Cutting a pentagonal prism into fragments: lower bounds in the Hubbard model

The 10 sites have one orbital each, and the 15 bonds are 1–2–3–4–5, 6–7–8–9–10, 1–5, 1–6, 2–7, 3–8, 4–9, 5–10 and 6–10. The Hamiltonian is H = −t Σ hᵢⱼ + U Σ nᵢ↑nᵢ↓, where hᵢⱼ = Σσ (c†ᵢσ cⱼσ + h.c.) hops along a bond. Here t = −1 and U = 8, so energies are in units of |t|.

We bound E₀, the lowest energy of this finite lattice model with eight electrons, using interacting pieces of at most six sites.

Bounds are rounded outwards (lower ones down, upper ones up), unless marked “about”. Gaps and percentages come from the printed numbers.

From above, the best determinant found, with Sᶻ = 1, gives −5.569 and a Lanczos vector of spin 0 over 44,100 determinants gives E₀ ≤ −7.292, with a hopping energy of −9.48. For a lower bound, put xᵢ = nᵢ − 1 and qᵢ = xᵢ²/2. Since Σxᵢ = −2, the on-site terms equal 8Σqᵢ − 8, and any multiple μ(Σxᵢ + 2) can be subtracted. If H is cut into pieces, E₀ is at least the sum of their lowest eigenvalues, each taken over all electron numbers N and spins S (Anderson's bound).

Start with the bonds. Each term is shared equally among those of the 15 pieces that contain it. Here μ = −4.2, which leaves a constant of 0.4. Like pieces share a row.

piece | how many | N, S | energy ≥
h₁₂ + (8/3)(q₁ + q₂) + 1.4(x₁ + x₂) | 15 | 2, 0 | −1.071

So E₀ ≥ 0.4 − 15×1.071 = −15.665.

The next table tunes the shares, then adds a free-electron piece that spans the whole graph (its minimum is −Σ|one-electron levels|), and then lets overlapping pieces trade terms Sᵢ·Sⱼ, xᵢxⱼ and longer hops that cancel in the sum. Each entry has its own tuned μ.

pieces | how many | sites in each | equal | tuned | free piece | trades | gap/hopping energy | seconds
bonds | 15 | 2 | −15.64 | −15.64 | −11.66 | −11.66 | 46% | 0.1
stars (a site and its neighbours) | 10 | 4 | −11.14 | −10.34 | −10.23 | −10.00 | 29% | 0.2
connected triples | 30 | 3 | −13.23 | −12.90 | −11.24 | −10.82 | 37% | 0.3
squares | 5 | 4 | −10.83 | −10.83 | −10.50 | −10.12 | 30% | 0.2
connected sets of four | 55 | 4 | −11.96 | −9.94 | −9.91 | −9.50 | 23% | 1.9
fused squares (joined in pairs where they share a bond) | 5 | 6 | −9.01 | −8.70 | −8.70 | −8.41 | 12% | 3.2
bonds with all their neighbours | 15 | 6 | −9.29 | −8.67 | −8.67 | −8.40 | 12% | 9.0

For the bonds with all their neighbours, the three steps remove 31%, 0% and 14% of the equal shares' gap. Without the free piece, the tuned bonds do worse than simply dropping U, which gives about −12.94.

Here is a whole certificate on the fused squares, with the shares from the column “trades” rounded. Here μ = −2.94, which leaves a constant of −2.12. Copies are images under the symmetries of H. A piece's slack is its mean in the symmetry-averaged trial state less its bound.

piece | copies | N, S | energy ≥ | slack
0.47(h₁₂ + h₂₃ + h₆₇ + h₇₈) + 0.04(h₁₃ + h₆₈) + 0.2(h₁₆ + h₃₈) + 0.1(h₁₈ + h₃₆) + 0.54h₂₇ + 1.66(q₁ + q₃ + q₆ + q₈) + 4.68(q₂ + q₇) + 0.59(x₁ + x₃ + x₆ + x₈) + 1.65(x₂ + x₇) − 0.16(x₁x₆ + x₃x₈) + 0.32x₂x₇ + 0.02(S₁·S₆ + S₃·S₈) − 0.04S₂·S₇ | 5 | 5, 3/2 | −1.022 | 0.176
0.06(h₁₂ + h₁₅ + h₁₆ + h₂₃ + h₂₇ + h₃₄ + h₃₈ + h₄₅ + h₄₉ + h₅,₁₀ + h₆₇ + h₆,₁₀ + h₇₈ + h₈₉ + h₉,₁₀) − 0.04(h₁₃ + h₁₄ + h₂₄ + h₂₅ + h₃₅ + h₆₈ + h₆₉ + h₇₉ + h₇,₁₀ + h₈,₁₀) − 0.1(h₁₈ + h₁₉ + h₂₉ + h₂,₁₀ + h₃₆ + h₃,₁₀ + h₄₆ + h₄₇ + h₅₇ + h₅₈) + 0.11(x₁ + x₂ + x₃ + x₄ + x₅ + x₆ + x₇ + x₈ + x₉ + x₁₀) | 1 | free | −1.235 | 0.293

So E₀ ≥ −2.12 − 5×1.022 − 1.235 = −8.465. The slacks of all copies add up to 1.173, which is this certificate's gap, and 75% of that lies in the piece on {1, 2, 3, 6, 7, 8} and its images. The best entry in the table of all the cuts gives −8.40 ≤ E₀ ≤ −7.292.